Barta's bound for the XXZ model on a 15-site fragment of the face-centred cubic lattice

For 15 spins 1/2, H = Σ (−SᵢˣSⱼˣ − SᵢʸSⱼʸ − 0.5 SᵢᶻSⱼᶻ) over 26 bonds: 1–3, 1–8, 2–3, 2–9, 3–8, 3–9, 3–10, 4–10, 4–11, 4–12, 4–13, 5–6, 5–7, 5–13, 5–14, 5–15, 6–14, 7–15, 8–10, 9–10, 10–11, 10–12, 11–13, 12–13, 13–14, 13–15. Bound the lowest energy E with total Sᶻ = 1/2, and the step from E to the lowest energy with Sᶻ = 3/2.

Bounds are rounded outwards (lower ones down, upper ones up) unless marked “about”, and the stars' minima are rounded down. Errors and the step's range come from the printed bounds.

Every exchange element is −1/2, though the graph has odd loops, so E ≥ min Hψ/ψ for any ψ > 0 on the 6435 configurations with 7 spins down. If a counts antiparallel bonds, ψ = 1 has Hψ/ψ = −3.25 − 0.25a. As a is at most 20 and averages 26×2×7×8/(15×14) = 208/15, −8.25 ≤ E ≤ −6.716.

Take ψ = tᵃ with t = 1.05. Exchanging an antiparallel bond's spins adds −½t^(the change in a) to the diagonal energy. The worst configuration at each a:
a | configurations | down spins of the worst | Hψ/ψ
20 | 1 | {1,2,4,6,7,10,13} | 1.75 − ½(10t⁻¹ + 6t⁻³ + 4t⁻⁵) ≥ −7.171
19 | 24 | {3,4,6,7,8,9,13} | 1.5 − ½(13t⁻¹ + t⁻² + 5t⁻³) ≥ −7.304
18 | 160 | {3,4,7,8,9,13,14} | 1.25 − ½(t + 1 + 15t⁻¹ + t⁻²) ≥ −7.372
17 | 476 | {4,5,8,9,10,14,15} | 1 − ½(5t + 2 + 9t⁻¹ + t⁻²) ≥ −7.365
16 | 875 | {4,5,7,8,9,10,14} | 0.75 − ½(8t + 4 + 4t⁻¹) ≥ −7.355
15 | 1184 | {5,7…11,14} | 0.5 − ½(t³ + t² + 8t + 3 + 2t⁻¹) ≥ −7.283
14 | 1184 | {5…11} | 0.25 − ½(3t³ + t² + 6t + 4) ≥ −7.188
13 | 966 | {4,6…11} | −½(t⁵ + t⁴ + 2t³ + 7t + 2) ≥ −7.079
12 | 683 | {3,6…11} | −0.25 − ½(2t⁵ + t⁴ + 9t) ≥ −6.860
11 | 372 | {4,6,7,8,10,11,12} | −0.5 − ½(2t⁵ + t⁴ + 2t³ + t² + 5t) ≥ −6.718
10 | 232 | {3,4,6,8,9,10,11} | −0.75 − ½(2t⁵ + t⁴ + t³ + 6t) ≥ −6.363
9 | 152 | {1,3,4,6,8,10,11} | −1 − ½(t⁵ + t⁴ + 4t³ + t² + 2t) ≥ −6.163
8 | 76 | {4,8,10…14} | −1.25 − ½(4t⁵ + 2t² + 2t) ≥ −5.956
7 | 20 | {1,4,8,10,11,12,13} | −1.5 − ½(2t⁵ + 3t³ + t² + t) ≥ −5.589
6 | 20 | {1,2,3,6,8,9,14} | −1.75 − ½(2t⁵ + 3t³ + t²) ≥ −5.314
5 | 6 | {1,2,3,6,8,9,10} | −2 − ½(t⁴ + 3t³ + t) ≥ −4.870
4 | 4 | {1,2,3,8,9,10,11} | −2.25 − ½(2t⁵ + t⁴ + t) ≥ −4.660
So E ≥ −7.372. Raising t worsens the row a = 16, and lowering it a = 18. Numerically, those values of a hold 22% and 5.5% of the true state's weight.

For comparison, a star of d bonds with Sᶻ = m has its lowest level at −Δ/4 − ½√((d+1)²/4 + (Δ² − 1)m²) if |m| ≤ (d − 1)/2, where Δ = −0.5 is the zz coupling. Its polarized states, at Δd/4, lie higher. H is half the sum of the stars of 2, 3, 4, 5 and 6 bonds around every site, with the minima 0.125 − ½√(1.5² − 0.75×0.5²), 0.125 − 4/4, 0.125 − ½√(2.5² − 0.75×0.5²), 0.125 − 6/4 and 0.125 − ½√(3.5² − 0.75×0.5²), so E ≥ ½(−4×0.594 − 6×0.875 − 1.107 − 2×1.375 − 2×1.612) = −7.3535.

The eigenvector certifies −6.90820 ≤ E ≤ −6.90819. Barta's and Rayleigh's bounds, each optimized, with parameters counted after symmetry and errors relative to that upper end:
  tᵃ (1 parameter): −7.360 (6.5%) and −6.835 (1.1%)
  a factor per bond and site (13 parameters, 0.2 s): −7.115 (3.0%) and −6.862 (0.67%)
  + pairs at distance 2 (23 parameters, 0.3 s): −6.951 (0.62%) and −6.90800 (0.0028%)
  + all pairs (28 parameters, 0.3 s): −6.932 (0.34%) and −6.90810 (0.0013%)
Rayleigh's best t is about 1.102, and at its unrounded value Barta's bound is about −7.7.

With 6 spins down, such functions give [−6.811, −6.78166]. So by them alone the step lies between −6.811 + 6.9081 = 0.0971 and −6.78166 + 6.932 = 0.15034. That sector's eigenvector certifies [−6.78178, −6.78177], and the two eigenvectors narrow the difference to [0.12641, 0.12643].